Rabi model: lowest level of a sector

A doublet (σz = ±1, σ₊ = σ₋† = |↑⟩⟨↓|) couples to an untruncated oscillator a. In units of a's quantum,
H = a†a + 0.25σz + 0.6(a + a†)(σ₊ + σ₋).
Enclose the lowest energy E among the states that H connects to |0,↓⟩ (no quanta).

Bounds are rounded outwards (lower ones down, upper ones up). Gaps, misses and percentage errors come from the printed numbers.

aσ₊ annihilates |0,↓⟩, and a†σ₊ and a†σ₋ alternately generate |0,↓⟩, |1,↑⟩, |2,↓⟩, |3,↑⟩, |4,↓⟩, …. In this chain d(n) = ⟨n|H|n⟩ and β(n) = ⟨n−1|H|n⟩², counting sites from 0.
|2j,↓⟩: d(2j) = 2j − 0.25, β(2j) = 0.36(2j).
|2j+1,↑⟩: d(2j+1) = (2j+1) + 0.25 = 2j + 1.25, β(2j+1) = 0.36(2j+1).
Thus d = −0.25, 1.25, 1.75, 3.25, 3.75, 5.25, 5.75, 7.25, … and β = 0, 0.36, 0.72, 1.08, 1.44, 1.8, 2.16, 2.52, ….

For any weight q > 0, a link can lower the energy by at most qψ(n)² + (β/q)ψ(n−1)², by a completed square. So H ≥ diag R, with R(n) = d(n) − q(n) − β(n+1)/q(n+1) and q(0) = 0. The weights q(2j) = 2j and q(2j+1) = 2j+1 give
R(2j) = 2j − 0.25 − 2j − 0.36 = −0.61,
R(2j+1) = 2j + 1.25 − (2j+1) − 0.36 = −0.11.
So R = −0.61, −0.11, −0.61, −0.11, −0.61, … and E ≥ R(0) = −0.61.

Now keep sites 0 to 4 exact. For the tail, q(2j) = 0.9(2j) and q(2j+1) = 0.9(2j+1) give
R(2j) = 2j − 0.25 − 0.9(2j) − 0.4 = 0.2j − 0.65,
R(2j+1) = 2j + 1.25 − 0.9(2j+1) − 0.4 = 0.2j − 0.05.
Beyond site 4, R(n) ≥ R(6) = −0.05 ≥ x = −0.5095, so there the pivots of H − x, eliminated inwards by p(n) = d(n) − x − β(n+1)/p(n+1), are at least q(n). From q(5) = 4.5, rounding down:
p(4): 4.2595 − 1.8/4.5 → 3.8595
p(3): 3.7595 − 1.44/3.8595 → 3.3863
p(2): 2.2595 − 1.08/3.3863 → 1.9405
p(1): 1.7595 − 0.72/1.9405 → 1.3884
p(0): 0.2595 − 0.36/1.3884 → 0.0002
All are positive, so E ≥ −0.5095. The state ψ = (100, −43, 19, −6, 2) has Σψ² = 12250 and Σdψ² = −2500 + 2311.25 + 631.75 + 117 + 15 = 575, and the links subtract 2(4300√0.36 + 817√0.72 + 114√1.08 + 12√1.44) ≥ 6812.2, so ⟨H⟩ ≤ (575 − 6812.2)/12250 ≤ −0.5091.

The coupling lowers the level by S = d(0) − E ≈ 0.259. Each row is a separate certificate, whose pivots keep more digits than the worked ones.
last site kept | lower (pivots) | upper (chain cut there) | gap/S | time
1 | −0.514 | −0.460 | 0.21 | 3 ms
2 | −0.512 | −0.501 | 0.042 | 4 ms
3 | −0.50940 | −0.50841 | 0.0038 | 7 ms
4 | −0.509319 | −0.509223 | 3.7e-4 | 4 ms
6 | −0.50930096 | −0.50930058 | 1.5e-6 | 4 ms
7 | −0.509300897 | −0.509300879 | 6.9e-8 | 7 ms

The bound −0.61 misses by 39% of S, of which 77% is ⟨R⟩ − R(0) and 23% the dropped squares. Uncertified, ⟨a†a⟩ ≈ 0.220 and ⟨σz⟩ ≈ −0.690.

Second-order perturbation theory about site 0 gives −0.25 − 0.36/1.5 ≈ −0.4900, which is too high by 7.5% of S. Fourth order adds (0.36/1.5²)(0.36/1.5 − 0.72/2) ≈ −0.0192, and the sum, −0.5092, is too high by 0.039% of S. Without the odd links (rotating-wave approximation) the lowest level is the unpaired |0,↓⟩, at −0.25, which is too high by 100% of S.

With the couplings scaled by λ, new round weights, and the miss and S taken from each row's upper bound:
λ | bound from the least R | E | its miss/S
0.25 | −0.27250 | [−0.26508, −0.26507] | 49%
0.5 | −0.3400 | [−0.3113, −0.3112] | 47%
1.5 | −1.060 | [−0.884, −0.883] | 28%
2 | −1.690 | [−1.468, −1.467] | 18%
3 | −3.490 | [−3.246, −3.245] | 8.2%